A one-dimensional cluster A₂BC with contact forces

The real line holds two bosons A of mass 1, one particle B of mass 9 and a fixed centre C. H = Σpᵢ²/2mᵢ + Σgᵢⱼδ(xᵢ − xⱼ) over six pairs (ħ = 1), where g(AA) = −3, g(AB) = −3, g(AC) = 2 and g(BC) = −1. Is A₂BC stable, and where is the bottom E of its spectrum?

Decimal bounds are rounded outwards (lower ones down, upper ones up). Percentages come from the printed bounds.

A pair of reduced mass μ has the cusp exp(−κ|x|), with κ = −μg: κ(AA) = 3 × 1/2 = 3/2, κ(AB) = 3 × 9/10 = 27/10, κ(AC) = −2 × 1 = −2 and κ(BC) = 1 × 9 = 9. So A₂ is bound at −½ × 3/2 × 3 = −9/4, AB is bound at −½ × 27/10 × 3 = −81/20 and BC is bound at −½ × 9 × 1 = −9/2.

Share each particle's kinetic energy equally among its attractive pairs (two for A, three for B), which then have reduced masses μ(AA) = 1, μ(AB) = 54/29 and μ(BC) = 27. Dropping the AC repulsion leaves E ≥ −Σμg²/2 = −1008/29 ≥ −34.7587.

Barta: E is at least the least Hψ/ψ of any positive ψ. The product ψ of the six cusps cancels every δ, and decays in each gap at the rate a = Σκ of the pairs spanning it. With vᵢ = −∂ᵢ ln ψ/mᵢ, the six orderings up to reflection have
ordering | a | v | Hψ/ψ = −Σ½mv² | probability
AABC | 11/5, 7/5, 5 | −11/5, 4/5, −2/5, 0 | −121/50 − 8/25 − 18/25 = −173/50 | 0.5498
AACB | 11/5, 7/5, 72/5 | −11/5, 4/5, 0, 8/5 | −121/50 − 8/25 − 288/25 = −713/50 | 0.1909
ABAC | 11/5, 56/5, 5 | −11/5, −1, 31/5, 0 | −121/50 − 9/2 − 961/50 = −1307/50 | 0.0687
ABCA | 11/5, 56/5, 11/5 | −11/5, −1, 0, 11/5 | −121/50 − 9/2 − 121/50 = −467/50 | 0.1562
ACAB | 11/5, 56/5, 72/5 | −11/5, 0, −16/5, 8/5 | −121/50 − 128/25 − 288/25 = −953/50 | 0.0239
BAAC | 72/5, 56/5, 5 | −8/5, 16/5, 31/5, 0 | −288/25 − 128/25 − 961/50 = −1793/50 | 0.0105
The least value, in BAAC, proves E ≥ −1793/50 = −35.8600. The probabilities go as 1/Πa, and averaging with their unrounded values gives E ≤ −50195/5762 ≤ −8.7113.

The v need not be a gradient. Squaring ∂ᵢ + mᵢvᵢ proves E ≥ −max Σ½mv² whenever the separation speeds of two neighbours, before and after their exchange, add up to at least −2g: 6 for AA, 6 for AB, −4 for AC and 2 for BC. The centre C keeps v = 0. The optimum rounds to this, with v reversed and negated in mirror images.
ordering | v | Σ½mv²
AABC | −5.04, −2.04, −0.3, 0 | 15.1866
AACB | −1.5, 1.5, 0, 1.7 | 15.255
ABAC | −3.59, −0.07, 4.19, 0 | 15.24415
ABCA | −3.95, −1.08, 0, 1.02 | 13.57025
ACAB | −2.02, 0, −2.15, 1.22 | 11.04925
BAAC | −0.72, 1.76, 4.76, 0 | 15.2104
In ABAC, for instance, AB has 3.52 + 2.48 = 6 with BAAC, BA has 4.26 + 1.74 = 6 with AABC and AC has −4.19 + 1.02 = −3.17 with ABCA. Hence E ≥ −15.255.

For an upper bound, let the rate in a gap depend freely on the two groups that it separates: a = 4.1 for A–ABC, 5.8 for B–A₂C, 0.01 for C–A₂B, 5.7 for A₂–BC and 4.1 for AB–AC.
ordering | probability | v | Σ½mv² | contacts Σga
AABC | 0.2958 | −4.1, −1.6, 569/900, 0 | 11.48 | −12.3 − 17.1 − 0.01 = −29.41
AACB | 0.0005 | −4.1, −1.6, 0, 29/45 | 11.55 | −12.3 + 11.4 − 5.8 = −6.7
ABAC | 0.4113 | −4.1, 0, 4.09, 0 | 16.77 | −12.3 − 12.3 + 0.02 = −24.58
ABCA | 0.0010 | −4.1, 0, 0, 4.1 | 16.81 | −12.3 − 4.1 + 8.2 = −8.2
ACAB | 0.0007 | −4.1, 0, −1.7, 29/45 | 11.72 | 8.2 + 8.2 − 17.4 = −1
BAAC | 0.2907 | −29/45, 1.7, 4.09, 0 | 11.68 | −17.4 − 12.3 + 0.02 = −29.68
The unrounded entries give E ≤ −13.7298, and sums of 3, 8 and 24 such functions, with identical particles told apart and then symmetrized, give −13.7639, −13.7852 and −13.8159 (1.1 s).

Against E ≤ −13.8159, relative gaps are 152% for shared kinetic energy, 160% for Barta and 10% for the unrounded v, whose bound is −15.2249 (20 ms). Dropping the AC repulsion lowers that to −18.865.

The same bound on the fragments gives thresholds of at least −13.8943 for C + A₂B, at least −6.8112 for A + ABC, −27/4 for A₂ + BC, −81/20 for AB + AC and at least −2.2501 for B + A₂C. The upper bound is not below the value for C + A₂B, so stability is left open.